Barta's bound for the XXZ model on a 13-site fragment of the body-centred cubic lattice

For 13 spins 1/2, H = Σ (SᵢˣSⱼˣ + SᵢʸSⱼʸ + 2 SᵢᶻSⱼᶻ) over 15 bonds: 1–2, 1–3, 2–4, 3–4, 4–6, 5–8, 5–9, 6–9, 6–11, 7–10, 7–11, 8–12, 9–12, 10–13, 11–13. Bound the lowest energy E with total Sᶻ = 1/2, and the step from E to the lowest energy with Sᶻ = 3/2.

Bounds are rounded outwards (lower ones down, upper ones up) unless marked “about”, and the stars' minima are rounded down. Errors and the step's range come from the printed bounds.

Rotating the sublattice {1,4,8,9,10,11} by π about z (Marshall) makes every exchange element −1/2, so E ≥ min Hψ/ψ for any ψ > 0 on the 1716 configurations with 6 spins down. If a counts antiparallel bonds, ψ = 1 has Hψ/ψ = 7.5 − 1.5a. As a is at most 15 and averages 15×2×6×7/(13×12) = 105/13, −15 ≤ E ≤ −4.615.

Take ψ = tᵃ with t = 1.56. Exchanging an antiparallel bond's spins adds −½t^(the change in a) to the diagonal energy. The worst configuration at each a:
a | configurations | down spins of the worst | Hψ/ψ
15 | 1 | {1,4,8,9,10,11} | −7.5 − ½(6t⁻² + 6t⁻³ + 3t⁻⁴) ≥ −9.777
14 | 3 | {2,3,8,9,10,11} | −6.5 − ½(2t⁻¹ + 8t⁻² + 4t⁻³) ≥ −9.312
13 | 18 | {1,4,7,8,9,11} | −5.5 − ½(t² + t + 5t⁻² + 4t⁻³ + 2t⁻⁴) ≥ −9.220
12 | 40 | {1,4,7,8,9,10} | −4.5 − ½(t³ + t² + 6t⁻² + 4t⁻³) ≥ −9.375
11 | 99 | {1,4,6,8,9,10} | −3.5 − ½(t⁴ + 2 + 4t⁻¹ + 4t⁻²) ≥ −9.566
10 | 207 | {1,4,5,7,9,10} | −2.5 − ½(t³ + 2t² + t + 1 + 3t⁻² + 2t⁻³) ≥ −8.992
9 | 287 | {1,4,5,6,9,10} | −1.5 − ½(t⁴ + t³ + t² + 2 + 2t⁻¹ + 2t⁻²) ≥ −9.629
8 | 429 | {2,4,5,7,9,10} | −0.5 − ½(t³ + 3t² + 2t + 2) ≥ −8.609
7 | 330 | {2,4,5,6,9,10} | 0.5 − ½(t⁴ + 2t³ + 2t² + 2) ≥ −9.692
6 | 164 | {1,2,5,7,8,10} | 1.5 − ½(3t³ + 3t²) ≥ −7.846
5 | 87 | {1,2,4,5,6,9} | 2.5 − ½(t⁴ + t³ + t² + t + 1) ≥ −4.857
4 | 33 | {1…5,9} | 3.5 − ½(2t² + t + 1) ≥ −0.214
3 | 18 | {1…5,8} | 4.5 − ½(t⁴ + t³ + t²) ≥ −1.577
So E ≥ −9.777. Raising t worsens the row a = 7, and lowering it a = 15. Numerically, those values of a hold 0.16% and 40% of the true state's weight.

For comparison, a star of d bonds with Sᶻ = m has its lowest level at −Δ/4 − ½√((d+1)²/4 + (Δ² − 1)m²) if |m| ≤ (d − 1)/2, where Δ = 2 is the zz coupling. Its polarized states, at Δd/4, lie higher. H is the sum of the stars of 2 and 3 bonds around {1,4,8,9,10,11}, with the minima −0.5 − ½√(1.5² + 3×0.5²) and −0.5 − ½√(2² + 3×1²), so E ≥ −3×1.367 − 3×1.823 = −9.57.

The eigenvector certifies −9.07179 ≤ E ≤ −9.07178. Barta's and Rayleigh's bounds, each optimized, with parameters counted after symmetry and errors relative to that upper end:
  tᵃ (1 parameter): −9.762 (7.6%) and −8.442 (6.9%)
  a factor per bond and site (6 parameters): −9.238 (1.8%) and −8.732 (3.7%)
  + pairs at distance 2 (10 parameters): −9.159 (0.96%) and −9.0705 (0.014%)
  + all pairs (12 parameters): −9.133 (0.67%) and −9.0706 (0.013%)
Rayleigh's best t is about 2.006, and at its unrounded value Barta's bound is about −20.7.

With 5 spins down, such functions give [−7.359, −7.088]. So by them alone the step lies between −7.359 + 9.0706 = 1.7116 and −7.088 + 9.133 = 2.045. That sector's eigenvector certifies [−7.13382, −7.13381], and the two eigenvectors narrow the difference to [1.93796, 1.93798].